Ground-state bootstrap of a double well coupled to two harmonic modes

On the whole of ℝ³, with ħ = 1, H = ½(p_x² + p_y² + p_z²) + V and
  V = (x² − 1)² − 0.25x + 3(y − x)² + z² + 0.5x²z².
Bound the ground energy E₀ on both sides.

Bounds, including derived ones, are rounded outwards (lower ones down, upper ones up). Widths, growth factors and percentages come from the printed numbers.

Expanded, V = x⁴ + 0.5x²z² + x² − 6xy + 3y² + z² − 0.25x + 1. The ground state is invariant under z → −z. The partial derivatives of V are
  V_x = 4x³ + xz² + 2x − 6y − 0.25
  V_y = −6x + 6y
  V_z = x²z + 2z
Stationarity, ⟨[H, O]⟩ = 0, gives
  O = xp_x: ⟨p_x²⟩ = 4⟨x⁴⟩ + ⟨x²z²⟩ + 2⟨x²⟩ − 6⟨xy⟩ − 0.25⟨x⟩
  O = yp_y: ⟨p_y²⟩ = −6⟨xy⟩ + 6⟨y²⟩
  O = zp_z: ⟨p_z²⟩ = ⟨x²z²⟩ + 2⟨z²⟩
  O = p_x: 4⟨x³⟩ + ⟨xz²⟩ + 2⟨x⟩ − 6⟨y⟩ − 0.25 = 0
  O = p_y: −6⟨x⟩ + 6⟨y⟩ = 0
So E₀ = ⟨ε⟩, with ε = 3x⁴ + 1.5x²z² + 2x² − 12xy + 6y² + 2z² − 0.375x + 1.

Every state has ⟨O†O⟩ ≥ 0, and the ground state also has ⟨O†[H, O]⟩ ≥ 0, as O cannot lower its energy. For O = ∂_x + W, with a polynomial W, these are ⟨P⟩ ≥ 0 and ⟨N⟩ ≥ 0, where
  P = xV_x + W² − W_x, N = ½V_xx − 2WV_x + 0.5|∇W|², and likewise in the other variables.

From below:
  O = ∂_x − 0.3 + 1.9x − 1.6y + 0.2x²: P₁ = 4.04x⁴ + x²z² + 0.76x³ − 0.64x²y + 5.49x² − 12.08xy + 2.56y² − 1.79x + 0.96y − 1.81
  O = ∂_y − 0.2 − 1.6x + 1.8y + 0.2x²: P₂ = 0.04x⁴ − 0.64x³ + 0.72x²y + 2.48x² − 11.76xy + 9.24y² + 0.64x − 0.72y − 1.76
  O = ∂_z + 1.4z: P₃ = x²z² + 3.96z² − 1.4
  ε − 0.5P₁ − 0.5P₂ − 0.5P₃ = 0.96x⁴ + 0.5x²z² − 0.06x³ − 0.04x²y − 1.985x² − 0.08xy + 0.1y² + 0.02z² + 0.2x − 0.12y + 3.485
This equals 2.28 + 0.02z² + 0.5x²z² + vᵀGv, where the positive pivots of G's Gaussian elimination show that it is a sum of squares:
  v = (y, x², x, 1), G = [0.1, −0.02, −0.04, −0.06; −0.02, 0.96, −0.03, −1.02; −0.04, −0.03, 0.055, 0.1; −0.06, −1.02, 0.1, 1.205], pivots ≈ 0.10, 0.96, 0.037, 0.022
Hence E₀ ≥ 2.28.

Give weight 1 to x and z and weight 2 to y and each momentum. Both conditions, for all O up to a total weight, and stationarity, for products of two such O, form a semidefinite program in the moments. Its least and greatest ⟨H⟩ bound E₀, and its duals are checked exactly. The width between the bounds is relative to the zero-point energy, E₀ − min V ≈ 3.49.

constraints | free moments | lower | upper | width | seconds
⟨V⟩ with position moments only | 13 | −0.2538 | none | — | 0.05
weight 2, without ⟨O†[H, O]⟩ ≥ 0 | 11 | 2.50 | none | — | 0.07
weight 2 (10 operators) | 14 | 2.50 | 3.59 | 0.31 | 0.1
weight 3 (22 operators) | 39 | 3.185 | 3.48 | 0.085 | 0.3
weight 4 (49 operators) | 78 | 3.23121 | 3.2381 | 0.0020 | 2
weight 5 (91 operators) | 163 | 3.231590 | 3.231666 | 2.2×10⁻⁵ | 27
weight 6 (168 operators) | 268 | 3.23160513 | 3.23160517 | 1.1×10⁻⁸ | 240

Trial states give E₀ ≤ 3.60 (Hartree product) and E₀ ≤ 3.23160515 (24 oscillator states a variable). The bootstrap's upper bound passes the first at weight 2.

With constraints left out at weight 4, each bound's distance from the opposite end of the best interval, [3.23160513, 3.23160515], grows by the factor in brackets:

restriction | lower | upper
no product of two momenta | 3.2277 (×9.9) | 3.316 (×13)
no O above weight 2 mixes variables | 3.214 (×45) | 3.40 (×26)
no O above weight 2 mixes three variables | 3.23120 (×1.0) | 3.2382 (×1.0)
⟨O†O⟩ only to weight 3 | 3.2276 (×10) | 3.34 (×17)
no O of weight 4 acts on z | 3.2303 (×3.3) | 3.245 (×2.1)

The same constraints bound other means. The further columns are uncertified.

mean of | certified at weight 4 | a loose optimum at weight 2, without ⟨O†[H, O]⟩ ≥ 0 | Hartree product state
x | [0.384, 0.401] | 0.029 | 0.74
y | [0.384, 0.401] | 0.029 | 0.74
x² | [0.5735, 0.5795] | 1.03 | 0.71
y² | [0.6271, 0.6343] | 1.05 | 0.75
z² | [0.31420, 0.31460] | 0.35 | 0.30
xy | [0.4592, 0.4658] | 0.90 | 0.55
y²z² | [0.1887, 0.1908] | not fixed | 0.23
x²z² | [0.1689, 0.1706] | 0.00029 | 0.22
x⁴ | [0.6993, 0.7086] | 1.07 | 0.86

The covariance of x and y is in [0.298, 0.319], so they are correlated. O = z − 0.04xz − 0.05yz − 0.03x²z has zero mean, ⟨O[H, O]⟩ ≤ 0.4529 and ⟨O²⟩ ≥ 0.2847, so E₁ − E₀ ≤ 1.591 (diagonalization gives 0.582). A Gaussian with variances 0.15, 0.2 and 0.3, centred at (0.74, 0.74, 0), gives E₀ ≤ 3.610, above the best upper bound by 11% of the zero-point energy.